Certified bond orders and charges of p-quinone methide in the Pariser–Parr–Pople model

The molecule is C₇H₆O, with the SMILES C=C1C=CC(=O)C=C1. Its eight heavy atoms, numbered in that order, have one π orbital each, and the eight bonds are 1–2–3–4–5–6, 7–8, 2–8 and 5–7. The Hamiltonian is H = −t Σ hᵢⱼ + Σ εᵢnᵢ + U Σ nᵢ↑nᵢ↓ + Σ Vᵢⱼ(nᵢ − 1)(nⱼ − 1), where hᵢⱼ = Σσ (c†ᵢσ cⱼσ + h.c.) hops along a bond. Here t = 2.4 eV and U = 11.26 eV. The site energy εᵢ is −4 eV on oxygen 6, and 0 elsewhere. The geometry is idealized as flat, with bonds of 1.4 Å, regular rings and radial bonds from the rings. The last sum has each pair of atoms once. At r Å apart, Vᵢⱼ is Ohno's form U/√(1 + (Ur/14.4)²) rounded to 0.01 eV, which at the shortest distances gives 7.59 eV at 1.40 Å, 5.25 eV at 2.425 Å and 4.68 eV at 2.80 Å.

Consider the lowest state of this finite lattice model with eight π electrons and total spin S = Sᶻ = 0, or the equal mixture if there are several. We bound its expectation values of 12 local operators X, such as h₃₄, n₆, n₁↑n₁↓ and S₃·S₄. A bond's order is ⟨hᵢⱼ⟩/2.

Bounds are rounded outwards (lower ones down, upper ones up, after a tiny safety margin that can shift even round values). Ratios and percentages come from the printed numbers.

The Hückel levels are −5.852, −4.505, −2.400, −2.242, 0.192, 2.400, 3.280 and 5.126 eV, so eight free electrons close a shell below a gap of 2.434 eV. Atom by atom, the frontier orbitals are (0.41, 0.38, −0.03, −0.41, −0.35, 0.48, −0.41, −0.03) at −2.242 eV and (0.74, −0.06, −0.37, 0.09, 0.36, −0.21, 0.09, −0.37) at 0.192 eV. A Lanczos vector of spin 0 over 4900 determinants shows that the lowest singlet has ⟨H⟩ ≤ −21.7007 eV, against −20.5333 eV for the best determinant found, a correlation energy of 1.1674 eV. So that singlet's ⟨X⟩ lies between the least and greatest values over all moments that obey its ceiling on ⟨H⟩, make ⟨A†B⟩ a positive semidefinite matrix, and have ⟨A†Z⟩ = 0 for Z = Σnᵢ − 8 and the total Sᶻ and S⁺. They are also invariant under spin rotations and the symmetry (3↔8, 4↔7). A and B run over 1, cᵢσ, nᵢ, nᵢ↑nᵢ↓, cᵢ↑cᵢ↓ and the spins Sᵢ and the families below, together with adjoints, spin-rotated images and i ↔ j.

level | added | moments | ⟨H⟩ ≥ | room under the ceiling | room/correlation energy | seconds for all X
1 | nᵢ↓cᵢ↑ on the 8 atoms | 188 | −24.5283 | 2.8276 | 242% | 1.8
2 | c†c and cc on all 28 pairs (the D, Q and G conditions); Sᶻᵢcⱼ↑ + S⁻ᵢcⱼ↓ on the 8 bonds | 887 | −21.9099 | 0.2092 | 18% | 33
3 | nᵢcⱼ↑ on the 8 bonds; c†ⱼ↓cᵢ↑cᵢ↓ on the 8 bonds; Sᶻᵢcₖ↑ + S⁻ᵢcₖ↓ on the 10 pairs i, k two bonds apart | 1759 | −21.8461 | 0.1454 | 12% | 110
4 | stationarity conditions, ⟨[H, A†B]⟩ = 0, true of any eigenstate, for A and B of the form cᵢ↑ or nᵢ↓cᵢ↑ | 1807 | −21.8459 | 0.1452 | 12% | 120

Each end of each interval on ⟨X⟩ has its own verified certificate.

X | free electrons | level 1 | level 2 | level 3 | level 4 | symmetry-averaged trial state
h₁₂ | 1.375 | [−0.36, 2.00] | [1.04, 1.73] | [1.122, 1.695] | [1.197, 1.632] | 1.472
h₂₃ | 0.987 | [0.01, 1.42] | [0.58, 1.06] | [0.618, 1.022] | [0.705, 0.957] | 0.812
h₃₄ | 1.504 | [0.51, 1.96] | [1.34, 1.73] | [1.391, 1.710] | [1.420, 1.674] | 1.590
h₄₅ | 1.111 | [−0.01, 1.42] | [0.57, 1.03] | [0.612, 0.990] | [0.710, 0.904] | 0.791
h₅₆ | 0.879 | [−0.28, 1.98] | [1.09, 1.66] | [1.153, 1.620] | [1.263, 1.503] | 1.431
h₃₄ − h₄₅ | 0.393 | [−0.73, 1.81] | [0.38, 1.10] | [0.451, 1.055] | [0.558, 0.928] | 0.799
n₅ | 0.794 | [0.16, 1.59] | [0.55, 0.99] | [0.585, 0.941] | [0.698, 0.831] | 0.747
n₆ | 1.825 | [0.64, 2.00] | [1.18, 1.63] | [1.222, 1.599] | [1.312, 1.502] | 1.416
n₁↑n₁↓ | 0.070 | [−0.01, 0.68] | [0.020, 0.217] | [0.031, 0.198] | [0.059, 0.152] | 0.103
n₆↑n₆↓ | 0.832 | [−0.01, 1.00] | [0.23, 0.64] | [0.268, 0.613] | [0.330, 0.545] | 0.446
S₃·S₄ | −0.212 | [−0.68, 0.68] | [−0.446, −0.278] | [−0.433, −0.291] | [−0.423, −0.299] | −0.361
S₄·S₅ | −0.116 | [−0.65, 0.65] | [−0.176, −0.015] | [−0.154, −0.027] | [−0.148, −0.032] | −0.081

Level 2 proves that bond 3–4 has a higher order than 4–5, that the interaction lowers ⟨S₃·S₄⟩, that atom 6 has a negative π charge and that atom 5 has a positive π charge. No level proves that the interaction raises ⟨n₁↑n₁↓⟩, as in the trial state. Subtracting level 4's intervals of h₃₄ and h₄₅ would give [0.516, 0.964], 1.21 times as wide as bounding the difference itself. Stationarity narrows the intervals by 9% for S₄·S₅ up to 63% for n₅.

A worse trial state raises the ceiling. At level 3 the interval for h₄₅ then grows like this:

ceiling raised by | room | interval | width/√room
0 | 0.1454 | [0.612, 0.990] | 0.99
0.1 | 0.2454 | [0.551, 1.040] | 0.99
0.4 | 0.5454 | [0.417, 1.140] | 0.98
2 | 2.1454 | [−0.008, 1.358] | 0.93

From the first row to the third, the width goes as the room to the power 0.49, near the ½ expected if the least energy at fixed ⟨X⟩ is quadratic in ⟨X⟩.